The order of the low levels of Li₂H₂⁶⁺ (butterfly, R = 1.25 bohr)

Two electrons move in the continuum around fixed nuclei: two equilateral triangles of side R share the edge Li(1)–Li(2) and have their tips at H(1) and H(2), with a dihedral angle of 120°, where R = 1.25. In atomic units Ĥ = h₁ + h₂ + 1/r₁₂, with h = −∇²/2 − 3/r_Li(1) − 3/r_Li(2) − 1/r_H(1) − 1/r_H(2). Energies omit the nuclear repulsion, 4·3/1.25 + 9/1.25 + 1/1.875 ≈ 17.333. The point group is C2v, with Li(1) at (0.63, 0, −0.14), Li(2) at (−0.63, 0, −0.14), H(1) at (0, 0.94, 0.41) and H(2) at (0, −0.94, 0.41). Levels are numbered 1¹A₁, 2¹A₁, … in each sector. How much of their order can be proved?

Bounds are rounded outwards (lower ones down, upper ones up). Gaps come from the printed numbers.

The states of h below −1.5 are counted by the eigenvalues above 1 of its Birman–Schwinger kernel. Expanding that in 2024 Sturmians, with a bound on the rest, shows that eigenvalue number 30 is at most 0.967, so there are only 29: 12×a₁ + 7×b₁ + 7×b₂ + 3×a₂. Gaussian orbitals |i⟩ approximate those, and 4×a₁ + b₂ + a₂ + 2×b₁ more allow for correlation. Bounds on their residuals prove h ≥ Σ eᵢ|i⟩⟨i| − 1.5(1 − P), where P projects on all 37. These are the main ones used below, with their radius about the centre of charge, their mean inverse distance from each kind of centre (which shows where they sit) and their e:

orbital | √⟨r²⟩ | ⟨1/r_Li(1)⟩ | ⟨1/r_H(1)⟩ | e
1a₁ | 0.745 | 1.87 | 0.86 | −9.084
1b₁ | 0.847 | 2.06 | 0.79 | −7.865
1b₂ | 1.14 | 0.92 | 1.11 | −5.212
2a₁ | 1.14 | 0.97 | 1.00 | −4.976
3a₁ | 1.3 | 1.01 | 0.80 | −4.105
4a₁ | 1.5 | 0.88 | 0.65 | −3.857
1a₂ | 1.5 | 0.80 | 0.70 | −3.394
2b₁ | 1.7 | 0.80 | 0.66 | −3.385

Without repulsion a configuration has its bare energy, the sum of its e. A state with an electron outside P is only known to lie above −9.084 − 1.5 = −10.584, a ceiling on every bound from these orbitals. Bazley's projection restores part of the repulsion: by Cauchy–Schwarz, 1/r₁₂ is at least the operator that is (Q r₁₂ Q)⁻¹ on a set Q of configurations and 0 elsewhere, so that replacement lowers every level. Here Q holds all 1369 products, and the true Ĥ in the same space gives upper bounds (30 s). Each gap is relative to the level's distance below the one-electron ion at −9.078.

level | leading configuration (uncertified) | its bare energy | lower | upper | gap
1¹A₁ | (1a₁)² 95% | −9.084 − 9.084 = −18.168 | −16.950 | −16.882 | 0.87%
1³B₁ | 1a₁ 1b₁ over 99% | −9.084 − 7.865 = −16.949 | −16.128 | −16.103 | 0.36%
1¹B₁ | 1a₁ 1b₁ 97% | −9.084 − 7.865 = −16.949 | −15.309 | −15.127 | 3.0%
2¹A₁ | (1b₁)² 92% | −7.865 − 7.865 = −15.730 | −14.446 | −14.312 | 2.6%
1³B₂ | 1a₁ 1b₂ 99% | −9.084 − 5.212 = −14.296 | −13.500 | −13.466 | 0.77%
1¹B₂ | 1a₁ 1b₂ 98% | −9.084 − 5.212 = −14.296 | −13.376 | −13.302 | 1.8%
1³A₁ | 1a₁ 2a₁ 99% | −9.084 − 4.976 = −14.060 | −13.256 | −13.232 | 0.58%
3¹A₁ | 1a₁ 2a₁ 95% | −9.084 − 4.976 = −14.060 | −13.118 | −13.053 | 1.6%
2³A₁ | 1a₁ 3a₁ 87% | −9.084 − 4.105 = −13.189 | −12.442 | −12.411 | 0.93%
4¹A₁ | 1a₁ 3a₁ 77% | −9.084 − 4.105 = −13.189 | −12.357 | −12.292 | 2.0%
1¹A₂ | 1b₁ 1b₂ 88% | −7.865 − 5.212 = −13.077 | −12.287 | −12.248 | 1.2%
1³A₂ | 1b₁ 1b₂ 96% | −7.865 − 5.212 = −13.077 | −12.285 | −12.249 | 1.1%
3³A₁ | 1a₁ 4a₁ 85% | −9.084 − 3.857 = −12.941 | −12.224 | −12.185 | 1.3%
5¹A₁ | 1a₁ 4a₁ 75% | −9.084 − 3.857 = −12.941 | −12.114 | −12.017 | 3.3%
2³B₁ | 1b₁ 2a₁ 91% | −7.865 − 4.976 = −12.841 | −12.064 | −12.039 | 0.84%
2¹B₁ | 1b₁ 2a₁ 71% | −7.865 − 4.976 = −12.841 | −12.057 | −12.031 | 0.88%
3³B₁ | 1a₁ 2b₁ 82% | −9.084 − 3.385 = −12.469 | −11.824 | −11.799 | 0.92%
2³A₂ | 1a₁ 1a₂ 95% | −9.084 − 3.394 = −12.478 | −11.782 | −11.747 | 1.3%
3¹B₁ | 1a₁ 2b₁ 44% | −9.084 − 3.385 = −12.469 | −11.748 | −11.695 | 2.0%
2¹A₂ | 1a₁ 1a₂ 85% | −9.084 − 3.394 = −12.478 | −11.719 | −11.651 | 2.6%

The same calculation puts every other level at −11.629 or above, so exactly 11·1 + 9·3 = 38 states lie lower, counting each level's spin and spatial degeneracy. The proved order is 1¹A₁ < 1³B₁ < 1¹B₁ < 2¹A₁ < 1³B₂ < 1¹B₂ < 1³A₁ < 3¹A₁ < 2³A₁ < 4¹A₁ < {1¹A₂, 1³A₂} < 3³A₁ < {5¹A₁, 2³B₁, 2¹B₁} < 3³B₁ < {2³A₂, 3¹B₁, 2¹A₂}, with chains of overlapping enclosures in braces. Within braces, 2³A₂ lies below 2¹A₂.

Separate Temple–Lehmann bounds with correlated Gaussians narrow 1¹A₁ to [−16.887397, −16.887363], 1³B₁ to [−16.1049121, −16.1048789], 1¹B₁ to [−15.1429146, −15.1428173] and 2¹A₁ to [−14.32350, −14.32333].

Where one configuration makes up at least half of both a triplet and a singlet of the same symmetry, the best of these enclosures test Hund's rule. The means are those of the pure configuration in each spin:

configuration | levels | ⟨r₁₂⟩ | ⟨1/r₁₂⟩ | singlet − triplet | lower level
1a₁ 1b₁ | 1³B₁, 1¹B₁ | 1.31, 0.702 | 0.843, 1.93 | [0.9619643, 0.9620948] | triplet
1a₁ 1b₂ | 1³B₂, 1¹B₂ | 1.36, 1.20 | 0.844, 1.05 | [0.090, 0.198] | triplet
1a₁ 2a₁ | 1³A₁, 3¹A₁ | 1.36, 1.23 | 0.845, 1.05 | [0.114, 0.203] | triplet
1a₁ 3a₁ | 2³A₁, 4¹A₁ | 1.42, 1.37 | 0.820, 0.980 | [0.054, 0.150] | triplet
1b₁ 1b₂ | 1³A₂, 1¹A₂ | 1.35, 1.33 | 0.851, 0.923 | [−0.038, 0.037] | undecided
1a₁ 4a₁ | 3³A₁, 5¹A₁ | 1.59, 1.54 | 0.760, 0.947 | [0.071, 0.207] | triplet
1b₁ 2a₁ | 2³B₁, 2¹B₁ | 1.37, 1.34 | 0.838, 0.962 | [−0.018, 0.033] | undecided
1a₁ 1a₂ | 2³A₂, 2¹A₂ | 1.60, 1.58 | 0.740, 0.814 | [0.028, 0.131] | triplet